Cutting a 16-site piece of the square lattice into fragments: lower bounds in the extended Hubbard model

The sites, with one orbital each, lie on a square grid:

         1
 2   3   4   5   6
 7   8   9  10  11
            12  13  14
                15  16

The 21 nearest-neighbour bonds are 2–3–4–5–6, 7–8–9–10–11, 12–13–14, 15–16, 1–4, 2–7, 3–8, 4–9, 5–10, 6–11, 10–12, 11–13, 13–15 and 14–16. The Hamiltonian is H = −t Σ hᵢⱼ + U Σ nᵢ↑nᵢ↓ + V Σ (nᵢ − 1)(nⱼ − 1), where hᵢⱼ = Σσ (c†ᵢσ cⱼσ + h.c.) hops along a bond. Here t = 1, U = 2 and V = 1 on the bonds, so energies are in units of t.

We bound E₀, the lowest energy of this finite lattice model with 16 electrons, using interacting pieces of at most six sites.

Bounds are rounded outwards (lower ones down, upper ones up, after a tiny safety margin that can shift even round values). Gaps and percentages come from the printed numbers.

From above, the best determinant found, which breaks spin symmetry with |n↑ − n↓| up to 0.84, gives −16.444 and a matrix-product state of bond dimension 200 gives E₀ ≤ −16.998, with a hopping energy of −19.3. For a lower bound, put xᵢ = nᵢ − 1 and qᵢ = xᵢ²/2. Since Σxᵢ = 0, the on-site terms equal 2Σqᵢ. If H is cut into pieces, E₀ is at least the sum of their lowest eigenvalues, each taken over all electron numbers N and spins S (Anderson's bound).

Start with the bonds. Each term is shared equally among those of the 21 pieces that contain it. Like pieces share a row.

piece | how many | N, S | energy ≥
−h₁₄ + 2q₁ + (1/2)q₄ + x₁x₄ | 1 | 2, 0 | −1.8790
−h₂₃ + q₂ + (2/3)q₃ + x₂x₃ | 4 | 2, 0 | −2.0851
−h₂₇ + q₂ + q₇ + x₂x₇ | 3 | 2, 0 | −2.0001
−h₃₄ + (2/3)q₃ + (1/2)q₄ + x₃x₄ | 7 | 2, 0 | −2.2192
−h₃₈ + (2/3)(q₃ + q₈) + x₃x₈ | 2 | 2, 0 | −2.1736
−h₁₀,₁₂ + (1/2)q₁₀ + q₁₂ + x₁₀x₁₂ | 4 | 2, 0 | −2.1290

So E₀ ≥ −1.8790 − 4×2.0851 − 3×2.0001 − 7×2.2192 − 2×2.1736 − 4×2.1290 = −44.6173. The pieces' ground states disagree: ⟨q₄⟩ is 0.234 in {1, 4} but 0.276 in {4, 9} (the symmetry-averaged trial state has 0.267). Moving a little of a term to the piece where it contributes the higher energy raises the sum.

The next table tunes the shares, then adds a free-electron piece that spans the whole graph (its minimum is −Σ|one-electron levels|), and then lets overlapping pieces trade terms Sᵢ·Sⱼ, xᵢxⱼ and longer hops that cancel in the sum. A piece that lies inside a larger one is dropped. A linking piece is a bond that those rings miss, with its neighbours if that makes at most six.

pieces | how many | sites in each | equal | tuned | free piece | trades | gap/hopping energy | seconds
bonds | 21 | 2 | −44.62 | −44.58 | −25.06 | −25.06 | 42% | 1.4
stars (a site and its neighbours) | 15 | 3–5 | −23.76 | −21.43 | −20.20 | −20.08 | 16% | 5.4
connected triples | 40 | 3 | −29.23 | −27.79 | −22.36 | −22.33 | 28% | 8.6
squares with linking pieces | 7 | 4–5 | −23.13 | −21.31 | −20.66 | −20.62 | 19% | 1.9
connected sets of four | 72 | 4 | −29.25 | −20.54 | −20.33 | −19.93 | 15% | 85
fused squares (joined in pairs where they share a bond) with linking pieces | 6 | 4–6 | −21.83 | −19.55 | −19.47 | −19.23 | 12% | 18

For the fused squares with linking pieces, the three steps remove 47%, 2% and 5% of the equal shares' gap. The connected sets of four end above the squares with linking pieces, although the latter have up to five sites.

Here is a whole certificate on the fused squares with linking pieces, with the shares from the column “tuned” rounded. A piece's slack is its mean in the trial state less its bound.

piece | copies | N, S | energy ≥ | slack
−h₁₄ − 0.8h₃₄ − 0.6h₄₅ − 0.4h₄₉ + 2q₁ + 0.2(q₃ + q₅) + 1.1q₄ + 0.5q₉ + x₁x₄ + 0.6x₃x₄ + 0.7(x₄x₅ + x₄x₉) | 1 | 3, 1/2 or 7, 1/2 | −2.707 | 0.308
−(h₂₃ + h₂₇ + h₇₈) − 0.2h₃₄ − 0.9h₃₈ − 0.3h₈₉ + 2(q₂ + q₇) + 1.8q₃ + 0.1(q₄ + q₉) + 1.3q₈ + x₂x₃ + x₂x₇ + x₃x₈ + x₇x₈ + 0.4x₃x₄ − 0.3x₄x₉ + 0.3x₈x₉ | 1 | 6, 0 | −3.851 | 0.292
−0.1(h₃₈ + h₄₅) − 0.4h₄₉ − 0.2h₅,₁₀ − 0.7h₈₉ − 0.8h₉,₁₀ + 0.4q₄ − 0.1q₅ + 0.7q₈ + 1.4q₉ + 0.6q₁₀ − 0.1x₄x₅ + 0.7(x₄x₉ + x₈x₉) + 0.1x₅x₁₀ + x₉x₁₀ | 1 | 5, 1/2 or 7, 1/2 | −2.444 | 0.513
−0.3h₄₅ − 0.2(h₄₉ + h₉,₁₀) − 0.7h₅₆ − 0.6h₅,₁₀ − 0.4h₆,₁₁ − 0.1h₁₀,₁₁ + 0.4q₄ + 1.8q₅ + 1.5q₆ + 0.3q₁₀ + 0.1q₁₁ + 0.4x₄x₅ − 0.1x₄x₉ + 1.3x₅x₆ + 0.8x₅x₁₀ + 0.2x₆x₁₁ + 0.1x₁₀x₁₁ | 1 | 6, 0 | −2.448 | 0.458
−0.3h₅₆ − 0.2h₅,₁₀ − 0.6h₆,₁₁ − 0.9h₁₀,₁₁ − (h₁₀,₁₂ + h₁₁,₁₃ + h₁₂,₁₃) + 0.1q₅ + 0.5q₆ + 1.1q₁₀ + 1.9q₁₁ + 2q₁₂ + 0.4q₁₃ − 0.3x₅x₆ + 0.1x₅x₁₀ + 0.8x₆x₁₁ + 0.9x₁₀x₁₁ + x₁₀x₁₂ + x₁₁x₁₃ + x₁₂x₁₃ | 1 | 6, 0 | −4.922 | 0.543
−(h₁₃,₁₄ + h₁₃,₁₅ + h₁₄,₁₆ + h₁₅,₁₆) + 1.6q₁₃ + 2(q₁₄ + q₁₅ + q₁₆) + x₁₃x₁₄ + x₁₃x₁₅ + x₁₄x₁₆ + x₁₅x₁₆ | 1 | 4, 0 | −3.371 | 0.630

So E₀ ≥ −2.707 − 3.851 − 2.444 − 2.448 − 4.922 − 3.371 = −19.743. The slacks add up to 2.744, which is this certificate's gap up to rounding, and 23% of that lies in the piece on {13, 14, 15, 16}. The best entry in the table of all the cuts gives −19.23 ≤ E₀ ≤ −16.998.